Quantum bond vibrations in a C₁₆H₁₂ skeleton with one four-membered ring, one five-membered ring and one seven-membered ring

In a Su–Schrieffer–Heeger model without Coulomb terms, 16 π electrons in all, each of spin ½, move on 16 carbon atoms, bonded along 1–2–3–4–5–6–7–8–9–10–11–12–13–14–5, 7–11, 8–16–15–9. The one-electron matrix h has −t on each of the 18 bonds, and each t is the coordinate of its own untruncated oscillator, with the potential (t − 1)²/κ and the quantum ω. In units of an unstrained bond's hopping, κ = 0.8 and ω = 0.1. Enclose the ground energy E, counted from the free oscillators' zero-point energy.

Bounds are rounded outwards (lower ones down, upper ones up), and both terms of a bond's energy are rounded so as to lower it. The tables' gaps come from the printed numbers.

At t = 1, det(x + h) = (x + 1)(x¹⁵ − x¹⁴ − 17x¹³ + 17x¹² + 109x¹¹ − 111x¹⁰ − 326x⁹ + 340x⁸ + 451x⁷ − 475x⁶ − 249x⁵ + 247x⁴ + 55x³ − 39x² − 5x + 1). The occupied Hückel levels are −2.512, −2.043, −1.693, −1.415, −1.280, −0.857, −0.498, −0.118, which before rounding give −20.834. A Lewis structure that doubles 1–2, 3–4, 5–14, 6–7, 8–16, 9–15, 10–11, 12–13, at t = 1.8, gives E ≤ −8·2.8 = −22.4.

At any geometry the electrons' energy is at least −tr|X|, with X = h − μ, and tr|X| ≤ tr(A + XA⁻¹X)/2 for every matrix A > 0. That is quadratic in the t's, so H lies above a set of softened harmonic oscillators. For μ = 0 and a diagonal A, each atom adds −A/2. A bond gains −ct², with c the mean of 1/A on its two atoms, and its ground energy is −c/(1 − κc) + (ω/2)(√(1 − κc) − 1).
A = 2.3, as in McClelland's bound, gives E ≥ −16·1.15 − 18(0.6667 + 0.0097) = −30.5752. Better, take A = 1.7 on the one atom with one bond, 2.2 on the ten atoms with two bonds and 2.6 on the five atoms with three bonds:
one bond of type 1–2: c = 195/374, 1 − κc = 109/187, energy −0.8945 − 0.0119
five bonds of type 2–2: c = 5/11, 1 − κc = 7/11, energy −0.7143 − 0.0102
nine bonds of type 2–3: c = 60/143, 1 − κc = 95/143, energy −0.6316 − 0.0093
three bonds of type 3–3: c = 5/13, 1 − κc = 9/13, energy −0.5556 − 0.0084
So E ≥ −(1·1.7 + 10·2.2 + 5·2.6)/2 − 1·0.9064 − 5·0.7245 − 9·0.6409 − 3·0.564 = −30.339.

From above, relaxing the bonds to t = 1 + κp, with p the bond order, moves the levels to −3.57, −2.96, −2.52, −2.14, −1.87, −1.36, −0.94, −0.44, at an elastic cost of 5.442. From the unrounded levels, that determinant gives E ≤ −26.148, and mixing in states with one phonon and one electron–hole pair gives E ≤ −26.215 (30 ms). The unrounded levels' HOMO–LUMO gap goes from 0.371 to 1.031. The tables give upper minus lower bound relative to the upper bound's gain over Hückel, here 5.381. The choice A = |X|, with μ at the Fermi level, makes the inequality exact at one geometry. At the relaxed one its diagonal is 1.61, 2.10, 1.94, 1.95, 2.27, 1.81, 2.25, 2.01, 2.13, 1.92, 2.22, 1.87, 1.99, 1.88, 1.80, 1.85. The first two rows are worked above, and the last bound is a separate certificate with a full matrix A.
A | E ≥ | gap
a number | −30.5752 | 81%
by number of bonds | −30.339 | 77%
|X| with every t ≈ 1.46 | no bound: the oscillators are unstable | undefined
|X| at the relaxed geometry | no bound: the oscillators are unstable | undefined
optimized (80 ms) | −26.485 | 5.0%

The optimized A leaves frequencies of 0.21 to 0.84 times ω. Against the determinant it loses 0.337, 4.1% of that in the potential's minimum and 95.9% in zero-point energy, while the phonon admixture gains 0.067. Uncertified:
bonds | Hückel p | relaxed t | mean t in the lower bound
1–2 | 0.87 | 1.74 | 1.73
2–3 | 0.48 | 1.30 | 1.31
3–4 | 0.78 | 1.69 | 1.67
4–5 | 0.46 | 1.30 | 1.32
5–6 | 0.64 | 1.57 | 1.53
5–14 | 0.51 | 1.38 | 1.40
6–7 | 0.54 | 1.40 | 1.42
7–8 | 0.62 | 1.56 | 1.52
7–11 | 0.42 | 1.29 | 1.30
8–9 | 0.44 | 1.36 | 1.34
8–16 | 0.35 | 1.20 | 1.24
9–10 | 0.74 | 1.63 | 1.60
9–15 | 0.31 | 1.17 | 1.20
10–11 | 0.50 | 1.38 | 1.39
11–12 | 0.65 | 1.57 | 1.53
12–13 | 0.59 | 1.43 | 1.45
13–14 | 0.72 | 1.61 | 1.58
15–16 | 0.79 | 1.72 | 1.67

one change | range of relaxed t | E ≥, relaxed A | E ≥, optimized A | E ≤ | gap
ω = 0.03 | as above | unstable | −26.254 | −26.169 | 1.6%
ω = 0.3 | as above | unstable | −27.096 | −26.329 | 14%
ω = 0.5 | as above | unstable | −27.658 | −26.425 | 22%
ω = 1 | as above | unstable | −28.932 | −26.615 | 40%
κ = 0.1 | 1.03 to 1.09 | −21.545 | −21.544 | −21.495 | 7.4%
κ = 0.2 | 1.05 to 1.18 | −22.253 | −22.250 | −22.160 | 6.8%
κ = 0.3 | 1.08 to 1.27 | −22.959 | −22.955 | −22.828 | 6.4%
κ = 1.2 | 1.24 to 2.13 | unstable | −29.343 | −28.981 | 4.4%
κ = 1.5 | 1.30 to 2.43 | unstable | −31.515 | −31.094 | 4.1%